Bounds on ground-state correlations in the attractive Hubbard model on the square lattice at n = 1

Spin-½ electrons move on an infinite two-dimensional lattice. The bond vectors, in the lattice basis, are (1,0), (0,1). Each site has four bonds.

  H = −Σ_bonds t T_ij + Σ_sites (U/2) q_i²,

with T_ij = Σ_σ (c†_iσ c_jσ + h.c.) and q_i = n_i − 1. Here t = 1 and U = −3. There is n = 1 electron per site, and e is the ground-state energy per site. What can be proved about ⟨q(00)²⟩ and ⟨T(00,01)⟩ and about other local means, in any ground state averaged over the translations and point symmetries of H? Sites are named by position, so 10 is the site at (1,0).

Bounds and proved ranges are rounded outwards (lower ends down, upper ends up). Percentages and ratios come from the printed numbers.

Averaging also over spin rotations and the particle–hole symmetry changes none of the means bounded here. The state's expectation values (moments) have the given density, and obey four more kinds of constraint. Minimizing and maximizing a mean over all symmetric moments that do so is a semidefinite program, whose dual certifies the range.

Positivity: ⟨O†O⟩ ≥ 0 for every O on one bond, and for all linear combinations of the following. Operators are taken from windows: those of radius 0 to 3, counted in bonds, around the site 00 hold 1, 5, 13 and 25 sites. The largest supplies c_i; b_i. That of radius 2 supplies S_i; {n_i, n_i²}; c_i c_i; c†_i c_j; c_i c_j; q_i c_j; S_i c_j; c†_i c_j c_j; S_i S_j; S_i b_j. Here a pair i, j is a bond; b_iσ = (2n_i,−σ − 1)c_iσ; S is the spin. Adjoints and all spin components are included. Positivity is also imposed for all O on the sites 00 01 10 11. These involve 598 moments and give e ≥ −2.620.

Energy: a ground state lies below every trial state. Uncorrelated sites, filled at random so as to minimize just the on-site terms, have energy −1.5. A BCS state (on-site pair amplitudes up to 0.28) gives e ≤ −2.446. Separate strips holding 7/8 of the bonds, in matrix-product states of bond dimension 50, give e ≤ −2.352. So the moments' energy is held below −2.446.

Stationarity: ⟨[H, O]⟩ = 0 for every number-conserving O. A search among O of low degree gave three independent equations with no new moments, raising the bound to −2.611. An example follows. We write P_ij = c†_i↑ c†_i↓ c_j↓ c_j↑ + h.c., X_ij = Σ_σ (c†_iσ c_jσ + h.c.)(n_i,−σ − ½), Y_ij = Σ_σ (c†_iσ c_jσ + h.c.)(n_i,−σ − n_j,−σ)², S_ij = ½ c†_i σ c_j + h.c. (σ being the Pauli matrices) and R_kij = c†_k↑ c†_k↓ (c_i↓ c_j↑ + c_j↓ c_i↑) + h.c.
O = Σ_σ (n_i,−σ − ½) c†_iσ c_jσ − h.c., with i = 20, j = 10, gives after merging equivalent terms
  −1 + 2⟨q(10)²⟩ − ⟨q(10) q(20)⟩ + 4⟨S(10)·S(20)⟩ + 2⟨P(10,20)⟩ − 1.5⟨Y(10,20)⟩ + 2⟨X(10,21)⟩ + ⟨X(00,20)⟩ − ⟨q(20) T(10,21)⟩ + 4⟨S(20)·S(10,21)⟩ + 2⟨R(20,10,21)⟩ − 0.5⟨q(20) T(10,30)⟩ + 2⟨S(20)·S(10,30)⟩ + ⟨R(20,10,30)⟩ = 0.
Without stationarity, the moments found at the lowest and highest ⟨q(00)²⟩ make it −0.78 and 1.16.

Stability: the state is a ground state of H − μN for some chemical potential μ, so ⟨O†[H − μN, O]⟩ ≥ 0. This is imposed for linear combinations of one-site operators from the window of radius 2. Particle–hole symmetry allows μ = 0, so they may add or remove particles. For Hermitian O it is the sum rule ⟨[O, [H, O]]⟩ ≥ 0:
  O = q(00) gives 4⟨T(00,01)⟩ ≥ 0.

The table has the proved ranges as constraints are added, and then as some are weakened again.
constraints | ⟨q(00)²⟩ | ⟨T(00,01)⟩ | seconds
single bonds and energy | 0.091 to 0.986 | 0.484 to 2.000 | <0.1
positivity and energy | 0.492 to 0.868 | 0.572 to 0.854 | 6
+ stationarity | 0.531 to 0.792 | 0.629 to 0.830 | 6
+ stability | 0.532 to 0.792 | 0.629 to 0.830 | 6
no energy ceiling | 0.516 to 0.901 | 0.255 to 0.830 | 6
no energy ceiling and no stability | 0.000 to 1.000 | −0.830 to 0.830 | 4
For ⟨q(00)²⟩, stationarity narrows the range by 31%. With no ceiling it is 1.5 times as wide, and there stability cuts 62% of the range. For ⟨T(00,01)⟩, stationarity narrows the range by 29%. With no ceiling it is 2.9 times as wide, and there stability cuts 65% of the range.

With all constraints, the proved ranges are these, beside uncertified values.
mean | bonds apart | proved range | best trial state
⟨q(00)²⟩ | 0 | 0.532 to 0.792 | 0.660
⟨T(00,01)⟩ | 1 | 0.629 to 0.830 | 0.728
⟨S(00)·S(01)⟩ | 1 | −0.095 to −0.004 | −0.050
⟨S(00)·S(11)⟩ | 2 | −0.125 to 0.066 | −0.005
⟨S(00)·S(20)⟩ | 2 | −0.149 to 0.153 | −0.0001
⟨q(00) q(01)⟩ | 1 | −0.616 to 0.255 | −0.066
⟨q(00) q(11)⟩ | 2 | −0.504 to 0.592 | 0.007
⟨q(00) q(20)⟩ | 2 | −0.569 to 0.621 | 0.0002
⟨P(00,01)⟩ | 1 | −0.155 to 0.431 | 0.226

The sign of the spin correlation is antiferromagnetic for ⟨S(00)·S(01)⟩, and left open for ⟨S(00)·S(11)⟩ and ⟨S(00)·S(20)⟩. The energy itself is known to 17% of the 0.946 gained over the uncorrelated sites: −2.611 ≤ e ≤ −2.446.